Relaxation rate of a birth–death process with stimulated and spontaneous emission

A count n = 0, 1, 2, … rises by one at rate b(n) = 0.25n(n − 1) + (n + 1) (pairwise autocatalysis + stimulated and spontaneous emission) and falls by one at rate d(n) = n + 0.25n(n − 1) + 0.1n(n − 1)(n − 2) (decay + pairwise competition + three-body loss). Bound the generator's gap Δ, with no cut-off on n.

Bounds are rounded outwards (lower ones down, upper ones up). Percentages come from the printed bounds.

For any observable f, the differences f(n+1) − f(n) decay under a tridiagonal matrix whose row n is −d(n), a(n) = b(n) + d(n+1), −b(n+1). Constants drop out, so its lowest level is Δ. A positive trial vector with successive ratios v(n) gives Chen's Barta-type bound Δ ≥ inf κ(n), κ = a(n) − d(n)/v(n−1) − b(n+1)v(n).
With v = 1, κ = 0.3n² − 0.3n, and runs 0, 0, 0.6, 1.8, 3.6, 6, …. Its least value is at n = 0, and gives no bound.

From π(n+1)/π(n) = b(n)/d(n+1), the equilibrium π runs 0.254, 0.254, 0.203, 0.139, 0.082, 0.041, 0.018, 0.0066, 0.0022, …, with median 1. Hardy's inequality gives Δ ≥ 1/(4B), where B is the largest product of a tail's probability and the resistance Σ1/(πb) between it and the median. From the unrounded π, the largest on each side are 1/b(0) = 1 for n = 0 and 0.289 × 3.38 for n ≥ 3. So Δ ≥ 1/(4 × 1) ≥ 0.250.

To force κ ≥ x, take p(n) = b(n+1)v(n) from the pivots p(n) = a(n) − x − b(n)d(n)/p(n−1):
n | b | d | a | p at x = 0.87, rounded down | at 0.88, up
0 | 1 | 0 | 2 | 1.13 | 1.12
1 | 2 | 1 | 4.5 | 1.86 | 1.835
2 | 3.5 | 2.5 | 8.6 | 3.025 | 2.952
3 | 5.5 | 5.1 | 14.9 | 4.757 | 4.518
4 | 8 | 9.4 | 24 | 7.321 | 6.476
5 | 11 | 16 | 36.5 | 11.58 | 8.443
6 | 14.5 | 25.5 | 53 | 20.19 | 8.327
7 | 18.5 | 38.5 | 74.1 | – | −12.31
As p(6) ≥ b(7), continue with v = 1. Then κ(7 + j) − 0.87 ≥ 0.3j² + 3.9j + 11.73 ≥ 0, so Δ ≥ 0.87. The pivot −12.31 shows that a finite block has a level at or below 0.88, so Δ ≤ 0.88.

The same two tests, with x optimized:
pivots kept | tail v | Δ ≥ | Δ ≤ | width over the best upper bound | seconds
2 | 1 | none | 1.37 | – | 0.04
3 | 1 | 0.263 | 1.11 | 97% | 0.04
5 | 1 | 0.794 | 0.921 | 14% | 0.05
7 | 1 | 0.8722 | 0.8828 | 1.2% | 0.04
9 | 1 | 0.87715 | 0.87785 | 0.080% | 0.04
10 | 1 | 0.877363 | 0.87752 | 0.018% | 0.04
12 | 1 | 0.877413 | 0.877421 | <0.001% | 0.04

So 0.877413 ≤ Δ ≤ 0.877421, a width of under 0.001% of the upper bound. Hardy reaches 28% of that bound. The test function n has ⟨b⟩/Var n ≈ 3.795/2.631, about 1.64 times that bound (uncertified).